Three strictly correlated electrons in a dot of 11 squares

In the continuous plane, the density ρ is constant on unit squares, listed with their lowest corners: A (0,0) 0.5, B (1,0) 0.35, C (4,0) 0.15, D (1,1) 0.35, E (2,1) 0.25, F (3,1) 0.2, G (1,2) 0.35, H (2,2) 0.25, J (3,2) 0.2, K (2,3) 0.25, L (3,3) 0.15. Pairs at distance d repel with w = 1/√(d² + 1). V is the least mean repulsion of any plan, a joint distribution of the 3 positions with density ρ.

Bounds on V are rounded outwards (lower ones down, upper ones up), and the constant κ is rounded up. Gaps come from the printed numbers.

With ∫rρ = (6.3, 5.1) and ∫r²ρ = 29.40, the mean d² of a pair is at most (29.40 − 65.7/3) = 7.50, which would need a fixed centre of mass. As w is falling and convex in d², V ≥ 1.028.

A plan on cell centres becomes a continuous one, with the same distances, when all particles slide together across their cells. This one gives V ≤ 1.204:
probability | cells | d² | repulsion, rounded
0.05 | ADH | 2, 8, 2 | 0.5774 + 0.3333 + 0.5774 = 1.4881
0.15 | ADL | 2, 18, 8 | 0.5774 + 0.2294 + 0.3333 = 1.1401
0.25 | AEK | 5, 13, 4 | 0.4082 + 0.2673 + 0.4472 = 1.1227
0.05 | AFH | 10, 8, 2 | 0.3015 + 0.3333 + 0.5774 = 1.2122
0.15 | BFG | 5, 4, 5 | 0.4082 + 0.4472 + 0.4082 = 1.2636
0.2 | BGJ | 4, 8, 4 | 0.4472 + 0.3333 + 0.4472 = 1.2277
0.15 | CDH | 10, 8, 2 | 0.3015 + 0.3333 + 0.5774 = 1.2122

For a lower bound, take any plan and round each coordinate up or down at random, independently and without bias, to a mesh of spacing h. That adds a variance of h²/6 on average, so if w″ ≤ κ the repulsion rises by at most κh²/6 for each pair and axis, or κh² in all. Here w″ peaks at d² = 1.5, and κ = 0.203 suffices. Whatever the plan, each cell's weight goes equally to its corners, giving node occupations m. So for any potential u on the nodes, the rounded plan costs at least the mesh bound, Σmu + min(repulsion − Σu), minimized over all their configurations. For h = 1, with an optimal u rounded:
y = 0, x = 0, 1, 2, 4, 5: m = 0.125, 0.2125, 0.0875, 0.0375, 0.0375; u = 0.108, 0.217, 0.273, 0.129, 0
y = 1, x = 0, 1, 2, 3, 4, 5: m = 0.125, 0.3, 0.2375, 0.1125, 0.0875, 0.0375; u = 0.185, 0.419, 0.549, 0.415, 0.21, 0.053
y = 2, x = 1, 2, 3, 4: m = 0.175, 0.3, 0.225, 0.1; u = 0.456, 0.632, 0.517, 0.241
y = 3, x = 1, 2, 3, 4: m = 0.0875, 0.2125, 0.2125, 0.0875; u = 0.307, 0.411, 0.371, 0.179
y = 4, x = 2, 3, 4: m = 0.0625, 0.1, 0.0375; u = 0.165, 0.168, 0.071
Rounded down, Σmu is 1.0829 and the minimum is 0.0168, with particles at (1, 0), (3, 2) and (1, 3).

Finer meshes, with upper bounds from sliding plans across cells of side h (the best of which stands for V in gap/V), give
h | nodes | mesh bound | κh², rounded up | V ≥ | V ≤ | gap/V | time
1 | 22 | 1.099 | 0.203 | 0.896 | 1.204 | 27% | 0.02 s
1/2 | 65 | 1.130 | 0.051 | 1.079 | 1.157 | 6.8% | 0.05 s
1/3 | 130 | 1.136 | 0.023 | 1.113 | 1.148 | 3.1% | 0.3 s
1/4 | 217 | 1.1386 | 0.0127 | 1.1259 | 1.1452 | 1.7% | 1 s
1/6 | 457 | 1.1403 | 0.0057 | 1.1346 | 1.1433 | 0.76% | 11 s

Averages over the finest plan (uncertified):
one electron in | the others' centre | nearest neighbour
A, around (0.5, 0.5) | (2.6, 2.3) | 2.2
B, around (1.5, 0.5) | (2.5, 2.4) | 2.0
C, around (4.5, 0.5) | (1.8, 1.9) | 3.0
D, around (1.5, 1.5) | (2.5, 1.6) | 1.9
E, around (2.5, 1.5) | (1.6, 2.1) | 2.1
F, around (3.5, 1.5) | (1.4, 1.7) | 2.1
G, around (1.5, 2.5) | (2.4, 1.3) | 2.0
H, around (2.5, 2.5) | (2.2, 1.0) | 1.9
J, around (3.5, 2.5) | (1.4, 1.3) | 2.2
K, around (2.5, 3.5) | (1.7, 1.1) | 2.2
L, around (3.5, 3.5) | (1.4, 1.1) | 2.3